A two-dimensional donor with Rashba and Dresselhaus couplings

In effective atomic units, H = ½p² + 3.5σ_xp_y − 2.5σ_yp_x − 1/r, with Pauli matrices σ. The Rashba and Dresselhaus constants are 3 and 0.5, with x along [110]. Enclose E, the second level with J_z = L_z + σ_z/2 ≡ 1/2 mod 2, in the 2D continuum.

Bounds are rounded outwards (lower ones down, upper ones up). Gaps and percentages come from the printed numbers.

Without the attraction, H₀ has the lowest band ½p² − √((3.5p_y)² + (2.5p_x)²). Its minimum is at |p| = 3.5, where the energy is E₀ = −3.5²/2 = −6.125.

Giving 0.075p² to the attraction puts its second level in this sector, n = 3/2, at −(2/9)/0.15. Then the band of H₀ − 0.075p² starts at −3.5²/1.7 = −245/34. Together, E ≥ −8.6874.

To prove E ≥ ε, show that H − ε has at most one negative eigenvalue. For a share t of the kinetic energy, write H − ε = [t(p² + λ²)/2 − 1/r] + W. The bracket is diagonal in the Sturmians, which are Coulomb functions with the common exponent λ and ⟨1/r⟩ = 1. Its entries are tλn − 1, with n = radial nodes + |m| + ½, so only the first few are negative. If W ≥ 0, then W ≥ WP(PWP)⁻¹PW for any projector P (Aronszajn), and with P on a few Sturmians that leaves a finite matrix.

Now P takes all Sturmians with n ≤ N. The upper bound is Rayleigh–Ritz's in the same shells, with its own λ, and both are checked in interval arithmetic.
N | functions | λ | t | lower | upper | gap/binding | seconds, given λ
3/2 | 4 | 4 | 0.13 | −8.1 | −0.2 | 19 | 0.008
5/2 | 9 | 4 | 0.09 | −7.52 | −4.9 | 6.2 | 0.008
9/2 | 25 | 4 | 0.061 | −7.02 | −5.94 | 2.6 | 0.01
13/2 | 49 | 4 | 0.047 | −6.81 | −6.30 | 1.2 | 0.01
19/2 | 100 | 4 | 0.036 | −6.66 | −6.478 | 0.43 | 0.02
27/2 | 196 | 4 | 0.031 | −6.570 | −6.535 | 0.083 | 0.04
39/2 | 400 | 4 | 0.029 | −6.5498 | −6.5472 | 0.0061 | 0.2
49/2 | 625 | 4 | 0.029 | −6.54833 | −6.54808 | 5.9e-4 | 0.5
The binding energy obeys 0.42308 ≤ E₀ − E ≤ 0.42333, and relative gaps use its lower end. The earlier lower bound falls short of the best upper one by 506% (shared kinetic energy).

Keeping only the lowest angular momenta, at N = 27/2 and the same λ, with t searched afresh:
max abs(m) | its weight in ψ at N = 49/2 (uncertified) | lower | upper
0 | 0.0184 | −8.8 | −0.2
1 | 0.1285 | −8.0 | −5.0
2 | 0.1457 | −7.36 | −5.76
3 | 0.1756 | −7.15 | −6.05
4 | 0.1659 | −6.95 | −6.25

The best Ritz function's moments (uncertified) are ⟨1/r⟩ ≈ 0.945, ⟨r⟩ ≈ 1.59, ⟨σ_xp_y⟩ ≈ −3.24 and ⟨σ_yp_x⟩ ≈ 0.329.

Other levels, bounded the same way:
sector | level | lower | upper | level − E ≥ | ≤
J_z ≡ 1/2 mod 2 | 1 | −8.80596 | −8.80579 | −2.25788 | −2.25746

Varying a factor on the coupling:
factor | E₀ | binding at least | at most
0.3 | −0.55125 | 0.42025 | 0.42028
0.7 | −3.00125 | 0.45567 | 0.45571
1 | −6.125 | 0.42308 | 0.42333
So the binding energy isn't monotonic in it.